Zero-point energy of ⁷⁴Ge¹²C from local energies

The ³Π state of ⁷⁴Ge¹²C, not rotating and with electron spin ignored, is modelled in cm⁻¹ on the whole line by

H = −9.405 d²/dx² + V, V = 17600y² + 4600y³ + 1200y⁴, y = 1 − e⁻ˣ < 1.

Here x = 2.4(r − 1.804) for a bond length r in Å, and the reduced mass 10.324 u gives the kinetic coefficient K = 9.405. V was fitted to B3LYP/def2-TZVPP energies from 1.58 to 2.17 Å (rms error 4 cm⁻¹ about its unrounded minimum) and made to keep a single well outside that range; the rounded numbers define H.

Enclose the lowest eigenvalue E₀, and test the spectroscopic formulas for ⁷⁴Ge¹²C against it. All claims are about this model, not about experiment.

Bounds, including any figure marked "at least", are rounded outwards (lower ones down, upper ones up). Slacks and percentages come from the printed numbers.

Expanding, V = 17600(x² − 0.7386x³ + 0.2595x⁴ + …). Perturbation theory then gives levels Y₀₀ + ωₑ(v + ½) − ωₑxₑ(v + ½)², with ωₑ = 2√(9.405·17600) = 813.70265, ωₑxₑ = 5.96056 and Dunham's constant Y₀₀ = −0.20734.

A Morse curve D(y − η)² has levels (2v + 1)√(KD)(1 − η) − K(v + ½)². With D = 13261 and η = −0.0051, V minus that curve is about −0.3449 − 135.3y + 4339y² + 4600y³ + 1200y⁴, which is at least −1.39 (lowest at y = 0.015). So

E₀ ≥ √(9.405·13261)·1.0051 − 9.405/4 − 1.39 ≥ 351.2.

For A = d/dx + W(y), H = K A†A + U with U = V − KW² + K(1 − y)dW/dy, so E₀ ≥ min U. A linear W repeats the Morse comparison. A term wy² in W would cancel the 4600y³ at w ≈ 5.66, and keeps U bounded below for |w| < √(1200/9.405) = 11.3. Take

W = −0.3692 + 43.2y + 5.64y²,
U ≈ 405.014 − 0.1986y − 18.91y² + 16.98y³ + 900.8y⁴.

U has minima 404.916 at y = −0.107 and 404.912 at y = 0.098, so E₀ ≥ 404.91. That removes 99.5% of the Morse bound's slack. It is still 0.25 under the best upper bound below, 405.158046. In an uncertified grid solution the discarded K⟨A†A⟩ accounts for 0.00048 cm⁻¹, and the rest is the mean of U above the bound.

From above, take φ = exp(−42.9x − 43.2e⁻ˣ). Integrating by parts, 86.4⟨yⁿ⁺¹⟩ = (0.6 − n)⟨yⁿ⟩ + n⟨yⁿ⁻¹⟩, so ⟨y⟩ = 0.006944, ⟨y²⟩ = 0.01154192, ⟨y³⟩ = −2.627×10⁻⁵ and ⟨y⁴⟩ = 0.0004015. The kinetic energy is 9.405·42.9/2, and

E₀ ≤ ⟨H⟩ ≈ 201.7373 + 203.1379 − 0.1208 + 0.4818, at most 405.237.

The local energy Hφ/φ ≈ 405.45 − 162.5y + 48.01y² + 4600y³ + 1200y⁴ has variance σ² = 191.14. Also V ≥ 13400(y + 0.015)² − 13, which puts E₁ above 1046. Temple's inequality, E₀ ≥ ⟨H⟩ − σ²/(E₁ − ⟨H⟩), then lowers ⟨H⟩ by 191.14/(1046 − 405.237) ≈ 0.2983, to E₀ ≥ 404.937.

Now multiply φ by a polynomial F(y). Any positive ψ gives Barta's bound E₀ ≥ min Hψ/ψ, which is the factorization with W = −ψ′/ψ; a linear program chooses F for it. Temple's bound uses the F of lowest energy (Ritz's). Each slack is the distance below 405.158046, relative to the anharmonic shift |E₀ − ωₑ/2| = 1.69.

degree ≤ | Barta | slack | Temple | slack | Ritz (upper) | time
0 | −26061.2 | 1570000% | 404.937 | 13% | 405.237 | 300 ms
2 | −13243.3 | 808000% | 404.94 | 13% | 405.235 | 400 ms
4 | −5294.9 | 337000% | 405.1570 | 0.062% | 405.15822 | 500 ms
6 | −568.0 | 57600% | 405.158028 | 0.0011% | 405.158048 | 800 ms
8 | 405.094 | 3.8% | 405.158044 | 0.00012% | 405.158046 | 1.0 s

Barta's certificate for degree ≤ 6 is F = 1 + 6.72y + 28.32y² + 59.02y³ + 63.1y⁴ + 32.69y⁵ + 6.651y⁶. Its local energy dips to −559.64 at y = −2.750, −567.96 at y = −1.414, −555.11 at y = −0.647 and −560.60 at y = −0.114, while φ has an rms width of 0.11 in y. Sturm's theorem shows that neither F nor (H + 568)(Fφ)/φ has a root with y ≤ 1.

Barta's bound passes Temple's for φ alone at degree 8. For ⁷⁴Ge¹²C the best enclosure is 405.158044 ≤ E₀ ≤ 405.158046 cm⁻¹. Hence ωₑ/2 = 406.85 is too high by at least 1.6, ωₑ/2 − ωₑxₑ/4 = 405.361 is too high by at least 0.20 and ωₑ/2 − ωₑxₑ/4 + Y₀₀ = 405.15385 is too low by at least 0.0041.

Gaps and ratios use the printed bounds unless stated. Intermediate decimals and uncertified values are each rounded from full precision. The final lower bound is the table's at degree 8, and the worked certificates are lower rungs.